Which solvable potential comes closest to a sum of two powers in five dimensions?

In the continuum in five dimensions, H = −∇² + V(r) (ħ = 1, mass ½), with V(r) = r − 4/r^(3/2). With n radial nodes, bound the levels (n = 1, ℓ = 0), (n = 0, ℓ = 2), (n = 1, ℓ = 1) and (n = 2, ℓ = 0) by pointwise comparison with solvable potentials. Errors, in brackets, are relative to the kinetic energy.

Bounds are rounded outwards (lower ones down, upper ones up). Errors and the gap come from the printed numbers.

Let U be V plus the centrifugal term. If U − W ≥ c everywhere, min–max puts each level above c plus W's level, and U − W ≤ c puts it below. Each c is proved in interval arithmetic, for rounded parameters. Only some of the forms tried are listed. On each side the last is the best, leaving aside any that barely improves on a simpler one. Errors are measured from the middle of the node count's interval.

For n = 1, ℓ = 0, U = r − 4/r^(3/2) + 2/r², and a validated node count gives 3.216 < E < 3.217, with a kinetic energy near 2.97.
- The Kratzer form, W = s(s − 1)/r² − b/r, has the level −b²/(2n + 2s)². With s = 1.81 and b = 7.84: W = 1.4661/r² − 7.84/r and U − W ≥ 4.638, tightest at r ≈ 2.0. Adding −(7.84/5.62)² ≈ −1.946 gives E ≥ 2.69 (18%).
- The Pöschl–Teller form, W = α²s(s − 1)/sinh²(αr) − α²b(b + 1) sech²(αr), has the level −α²(b − s − 2n)² if b > s + 2n. With α = 0.51, s = 1.01 and b = 4.7: W = 0.00262701/sinh²(0.51r) − 6.968079 sech²(0.51r) and U − W ≥ 3.633, tightest at r ≈ 0.45 and 2.8. Adding −(0.51·1.69)² ≈ −0.743 gives E ≥ 2.89 (11%).
- The oscillator form, W = s(s − 1)/r² + b²r², has the level b(4n + 2s + 1). With s = 2 and b = 0.471: W = 2/r² + 0.221841r² and U − W ≤ 0.236, tightest at r ≈ 3.1. Adding 0.471·9 ≈ 4.239 gives E ≤ 4.48 (43%).
- The trigonometric Rosen–Morse form, W = s(s − 1)α²/sin²(αr) − bα cot(αr), has the level −b²/(2n + 2s)² + α²(n + s)² inside a wall at π/α. With α = 0.42, s = 2 and b = 6.48: W = 0.3528/sin²(0.42r) − 2.7216 cot(0.42r) and U − W ≤ 2.978, tightest at r ≈ 1.1 and 3.8. Adding 1.26² − (6.48/6)² ≈ 0.421 gives E ≤ 3.40 (6.2%).
- From above, the search found no gain from moving s away from 2 in the oscillator form.
The gap is 17%. This is how far the two best curves lie from U:
r | 0.42 | 0.99 | 2.7 | 3.5 | 4.4
probability inside r | 2% | 15% | 52% | 85% | 98%
Pöschl–Teller, below | 0.031 | 0.783 | 0.008 | 0.161 | 0.743
trigonometric Rosen–Morse, above | 2.104 | 0.007 | 0.064 | 0.007 | 0.064

For n = 0, ℓ = 2, U = r − 4/r^(3/2) + 12/r², and a validated node count gives 4.2301 < E < 4.2302, with a kinetic energy near 2.17.
- Kratzer, with s = 3.94 and b = 11.1: W = 11.5836/r² − 11.1/r and U − W ≥ 5.963, tightest at r ≈ 2.8. Adding −(11.1/7.88)² ≈ −1.984 gives E ≥ 3.97 (12%).
- Pöschl–Teller, with α = 0.2, s = 3.26 and b = 12.6: W = 0.294704/sinh²(0.2r) − 6.8544 sech²(0.2r) and U − W ≥ 7.7037, tightest at r ≈ 2.0. Adding −(0.2·9.34)² ≈ −3.4894 gives E ≥ 4.214 (0.74%).
- Oscillator, with s = 4 and b = 0.463: W = 12/r² + 0.214369r² and U − W ≤ 0.308, tightest at r ≈ 3.1. Adding 0.463·9 ≈ 4.167 gives E ≤ 4.48 (12%).
- Trigonometric Rosen–Morse, with α = 0.33, s = 4.45 and b = 9.78: W = 1.67188725/sin²(0.33r) − 3.2274 cot(0.33r) and U − W ≤ 3.2976, tightest at r ≈ 2.1 and 3.8. Adding 1.4685² − (9.78/8.9)² ≈ 0.9490 gives E ≤ 4.247 (0.78%).

For n = 1, ℓ = 1, U = r − 4/r^(3/2) + 6/r², and a validated node count gives 4.6596 < E < 4.6597, with a kinetic energy near 2.49.
- Kratzer, with s = 2.92 and b = 11: W = 5.6064/r² − 11/r and U − W ≥ 5.924, tightest at r ≈ 2.8. Adding −(11/7.84)² ≈ −1.969 gives E ≥ 3.95 (29%).
- Pöschl–Teller, with α = 0.23, s = 2.15 and b = 10.9: W = 0.13079525/sinh²(0.23r) − 6.861659 sech²(0.23r) and U − W ≥ 7.0033, tightest at r ≈ 4.1. Adding −(0.23·6.75)² ≈ −2.4103 gives E ≥ 4.593 (2.7%).
- Oscillator, with s = 3 and b = 0.409: W = 6/r² + 0.167281r² and U − W ≤ 0.848, tightest at r ≈ 3.7. Adding 0.409·11 ≈ 4.499 gives E ≤ 5.35 (28%).
- Trigonometric Rosen–Morse, with α = 0.37, s = 3.15 and b = 7.58: W = 0.92715525/sin²(0.37r) − 2.8046 cot(0.37r) and U − W ≤ 3.1963, tightest at r ≈ 1.2 and 4.1. Adding 1.5355² − (7.58/8.3)² ≈ 1.52373 gives E ≤ 4.721 (2.5%).

For n = 2, ℓ = 0, U = r − 4/r^(3/2) + 2/r², and a validated node count gives 4.882 < E < 4.883, with a kinetic energy near 3.03.
- Kratzer, with s = 1.87 and b = 11: W = 1.6269/r² − 11/r and U − W ≥ 5.922, tightest at r ≈ 2.8. Adding −(11/7.74)² ≈ −2.020 gives E ≥ 3.90 (32%).
- Pöschl–Teller, with α = 0.34, s = 0.93 and b = 8.03: W = −0.00752556/sinh²(0.34r) − 8.38226004 sech²(0.34r) and U − W ≥ 5.57, tightest at r ≈ 0.47 and 4.1. Adding −(0.34·3.1)² ≈ −1.111 gives E ≥ 4.45 (14%).
- Oscillator, with s = 2 and b = 0.374: W = 2/r² + 0.139876r² and U − W ≤ 1.268, tightest at r ≈ 4.2. Adding 0.374·13 ≈ 4.862 gives E ≤ 6.13 (41%).
- Trigonometric Rosen–Morse, with α = 0.39, s = 2 and b = 6.81: W = 0.3042/sin²(0.39r) − 2.6559 cot(0.39r) and U − W ≤ 3.371, tightest at r ≈ 0.91 and 4.4. Adding 1.56² − (6.81/8)² ≈ 1.709 gives E ≤ 5.08 (6.5%).

By these comparisons, the step from (n = 1, ℓ = 0) up to (n = 0, ℓ = 2) is between 0.81 and 1.36, which proves their order.